Delsarte–Yudin bounds for 28 particles on the sphere S³ with the double-Gaussian potential exp(−0.6r²) − 0.5 exp(−1.8r²)

N = 28 classical particles lie on the unit sphere in ℝ⁴, and r is the chord between two. The energy E sums exp(−0.6r²) − 0.5 exp(−1.8r²) over all 378 pairs, and E₀ is its minimum. Particles may coincide.

Bounds are rounded outwards (lower ones down, upper ones up). Gaps and the slack on the trial come from the printed bounds.

Write exp(−0.6r²) − 0.5 exp(−1.8r²) as f(t), with t = x·y = 1 − r²/2. The zonal polynomials of S³ are P₁ = t, P₂ = (4t² − 1)/3, P₃ = 2t³ − t, P₄ = (16t⁴ − 12t² + 1)/5, P₅ = (16t⁵ − 16t³ + 3t)/3, … By the addition theorem, each structure factor S_k = 1 + (1/14) Σ_pairs P_k(t) is a sum of squares. For h = Σ c_k P_k,
E = 392 c₀ − 14 h(1) + Σ_pairs (f − h) + 14 Σ_(k≥1) c_k S_k,
so E₀ ≥ 392 c₀ − 14 h(1) if h ≤ f and c₁, c₂, … ≥ 0. Numerically f = 0.307 + 0.278 P₁ + 0.0367 P₂ − 0.0518 P₃ − 0.0417 P₄ − 0.0190 P₅ − 0.00657 P₆ + … The negative P₃ term rules out h = f.

Linear programs find h, and interval arithmetic proves h ≤ f. The dual optimum (uncertified) gives a particle w partners at each contact point t, and its first negative S_k shows the least degree worth trying next.
degree | t (w) with w ≥ 0.01 | f(t) | lower bound | next S_k ≤ −0.002 (k ≤ 20) | seconds
1 | −0.337 (20.9), 1 (6.1) | 0.197, 0.5 | 100.147 | – | 0.05

The best of 300 descents puts the particles on 5 sites, to within r = 0.02: 3 sites holding 6 and 2 sites holding 5. Pairs of sites lie at t = −0.290 (×3), −0.239 (×6), −0.185 (×1). Its S_k start 0.0042, 0.12, 11, 7.0, 1.9, 6.3. Its verified energy gives 100.147 ≤ E₀ ≤ 100.469. Random positions average 116.12, so the correlation energy (the amount that the upper bound saves) is 15.65. Relative to the correlation energy, the gap is 2.1% at degree 1.

A short certificate is exactly
h = 0.27329 + 0.2267 P₁,
with h ≤ f proved on 8 subintervals. It has h(1) = 0.49999 against f(1) = 0.5, so E₀ ≥ 100.129. Its slack on the trial is 0.340. From unrounded values, S₁ supplies 4.0% of that. The table shares out the rest, assigning the trial's pairs to the nearest local minimum of f − h.
t | P₁ | f | h | pairs | share of slack
−0.337 | −0.337 | 0.19695 | 0.19689 | 313 | 95.8%
1 | 1 | 0.50000 | 0.49999 | 65 | 0.2%

The same h gives E₀ ≥ 0.136645N² − 0.249995N for every N.
N | lower | trial's sites × occupancy | upper
26 | 85.872 | 1×6 + 4×5 | 86.163
27 | 92.864 | 2×6 + 3×5 | 93.186
28 | 100.129 | 3×6 + 2×5 | 100.469
29 | 107.668 | 4×6 + 1×5 | 108.015
30 | 115.480 | 5×6 | 115.828

Must particles come close? If all pairs have r ≥ r₀, h ≤ f is only needed there, and degree 20 gives E ≥ 100.161 for r₀ = 0.02, E ≥ 100.234 for r₀ = 0.05 and E ≥ 100.487 for r₀ = 0.1. The last exceeds the upper bound, so every ground state has a pair with r < 0.1.